Two-sided bounds on the π ionization energies of benzofurazan

Benzofurazan, C₆H₄N₂O, has the SMILES c1ccc2nonc2c1, whose order numbers its heavy atoms. It is held planar, with these (y, z) in Å and their images under y → −y: C1 (−0.72, −1.47), C3 (1.45, −0.32), C4 (0.72, 0.91), N5 (1.14, 2.16), O6 (0, 2.91). Hydrogens lie on the outer bisectors, with C–H = 1.09 Å. Ĥ is the Coulomb Hamiltonian of 8 of its 10 valence π electrons (54 electrons in all are frozen) in 8 orbitals: π₂² π₃² π₄² π₅² of Hartree–Fock (RHF) in cc-pVDZ, and the 4 virtual π combinations closest to the STO-3G space. Its rounded integrals define a finite-basis problem, not the continuum one. Energies are in eV, with totals counted from E(RHF) = −413.207 Eh. The Fock levels are π₂ −14.36, π₃ −12.45 (24% each on N5 and N7), π₄ −10.81 (20% on O6), π₅ −9.16 (23% each on C3 and C9), π₆ 2.60 (20% each on N5 and N7), π₇ 6.64 (22% each on C1 and C2), π₈ 6.95 (21% each on C3 and C9) and π₉ 11.94 (18% each on C4 and C8). Percentages are uncertified weights of orbitals on atoms and, below, of vectors in excitations i → a of the RHF determinant (only the largest are listed).

ψ is the lowest of 900 ¹A₁ states (in C₂v). Bound the vertical ionization energies I₁ ≤ I₂ ≤ …, counted within each symmetry, to ²A₂ and ²B₁ states of C₆H₄N₂O⁺ in the same orbitals, with trial spaces of up to n + 1 holes and n particles (1h, 2h1p, …) and sharp floors under higher levels. Bounds are rounded outwards. Widths are taken from the printed bounds; other table entries, intermediate steps and diagnostics use unrounded values.

As exceptions, the intervals for I + ε and comparisons between bounds come from the printed numbers. In the tables, the Ritz value θ₁ is an upper bound, and so is rounded up.

A converged Temple bound fixes ψ's energy at −2.6395. Counted from there, Ritz values θ_j are upper bounds on I_j. Let W be the Gram matrix of their residuals, with W₁₁ = σ₁². Let β_m be level m + 1, rounded down after an untimed diagonalization and proved by a Cholesky factorization, so that I_(m+1) ≥ β_m. If θ_m < β_m, the eigenvalues of the m×m matrix θ_j δ_jk − W_jk/√((β_m − θ_j)(β_m − θ_k)) are lower bounds on I₁ to I_m (Lehmann; Temple for m = 1).

²A₂ has 1176 states, beginning with 88% π₅ hole, 76% π₃ hole, 61% π₄ π₅ → π₆ and 36% π₄ π₅ → π₆, and β₁ = 12.08, β₂ = 15.83 and β₃ = 16.08. The bare π₅ hole has θ = 9.165 + 2.639, and 21% of its variance is from 2h1p terms; its largest part is 5.5% π₂ π₄ π₅ → π₆ π₈. At 3h2p, θ₁ = 9.606, θ₂ = 12.343, W₁₁ = 5.350, W₂₂ = 7.780 and |W₁₂| = 0.02399. Temple gives I₁ ≥ 9.606 − 5.350/(12.08 − 9.606) ≈ 7.44. For m = 2 the diagonal is 9.606 − 5.350/6.224 = 8.75 and 12.343 − 7.780/3.487 = 10.11, and the coupling 0.02399/√(6.224×3.487) = 0.00515, so I₁ ≥ 8.74 and I₂ ≥ 10.11.
space | size | ms | θ₁ | σ₁ | I₁ ≥ (m = 1) | I₁ ≥ (m = 2) | I₁ ≥ (m = 3) | I₂ without β₁
1h | 2 | 2 | 11.81 | 6.89 | −161 | −51.88 | – | [0.02, 15.09]
2h1p | 34 | 2 | 11.08 | 5.98 | −24.38 | −5.06 | – | [3.56, 13.92]
3h2p | 206 | 4 | 9.61 | 2.31 | 7.44 | 8.74 | – | [10.11, 12.35]
4h3p | 588 | 22 | 9.53 | 1.63 | 8.48 | 9.09 | −9.68 | [11.31, 12.17]
5h4p | 970 | 89 | 9.461 | 0.355 | 9.412 | 9.440 | 9.441 | [12.029, 12.089]
6h5p | 1142 | 150 | 9.4588 | 0.195 | 9.4442 | 9.4527 | 9.4530 | [12.073, 12.086]
At 6h5p, m = 3 is 2.5 times as tight as Temple. At 4h3p, m = 3 is 18 times looser than Temple.

²B₁ has 1176 states, beginning with 84% π₄ hole, 49% π₂ hole, 37% π₅² → π₆ and 39% π₅² → π₈, and β₁ = 13.45, β₂ = 13.83 and β₃ = 16.12. The bare π₄ hole has θ = 10.806 + 2.639, and 19% of its variance is from 2h1p terms; its largest part is 9.8% π₃ π₄ π₅ → π₆ π₈. At 3h2p, Temple gives I₁ ≥ 10.984 − 2.593²/(13.45 − 10.984) ≈ 8.25.
space | size | ms | θ₁ | σ₁ | I₁ ≥ (m = 1) | I₁ ≥ (m = 2) | I₁ ≥ (m = 3) | I₂ without β₁
1h | 2 | 2 | 13.45 | 7.06 | – | – | – | ≤ 17.00
2h1p | 34 | 2 | 12.63 | 6.17 | −33.32 | – | −80.98 | [−40.59, 15.45]
3h2p | 206 | 4 | 10.99 | 2.59 | 8.25 | – | 1.03 | [9.55, 13.86]
4h3p | 588 | 20 | 10.88 | 1.84 | 9.56 | 1.11 | 10.21 | [12.14, 13.56]
5h4p | 970 | 88 | 10.792 | 0.433 | 10.720 | 10.729 | 10.756 | [13.30, 13.47]
6h5p | 1142 | 140 | 10.790 | 0.235 | 10.768 | 10.770 | 10.778 | [13.434, 13.457]
At 5h4p, m = 3 is 2.0 times as tight as Temple. At 4h3p, m = 2 is 7.4 times looser than Temple.

The best bounds, including those from β, compare with Koopmans' theorem (ε is the Fock level, as rounded) as follows, for the distinct tabulated levels enclosed to within 2 eV:
state | largest part | I | width/I | Koopmans' −ε | I + ε
1 ²A₂ | 88% π₅ hole | [9.4530, 9.4588] | 0.061% | 9.16 | [0.2930, 0.2988]
1 ²B₁ | 84% π₄ hole | [10.778, 10.790] | 0.11% | 10.81 | [−0.032, −0.020]
2 ²A₂ | 76% π₃ hole | [12.08, 12.086] | 0.050% | 12.45 | [−0.370, −0.364]
2 ²B₁ | 49% π₂ hole | [13.45, 13.457] | 0.052% | – | –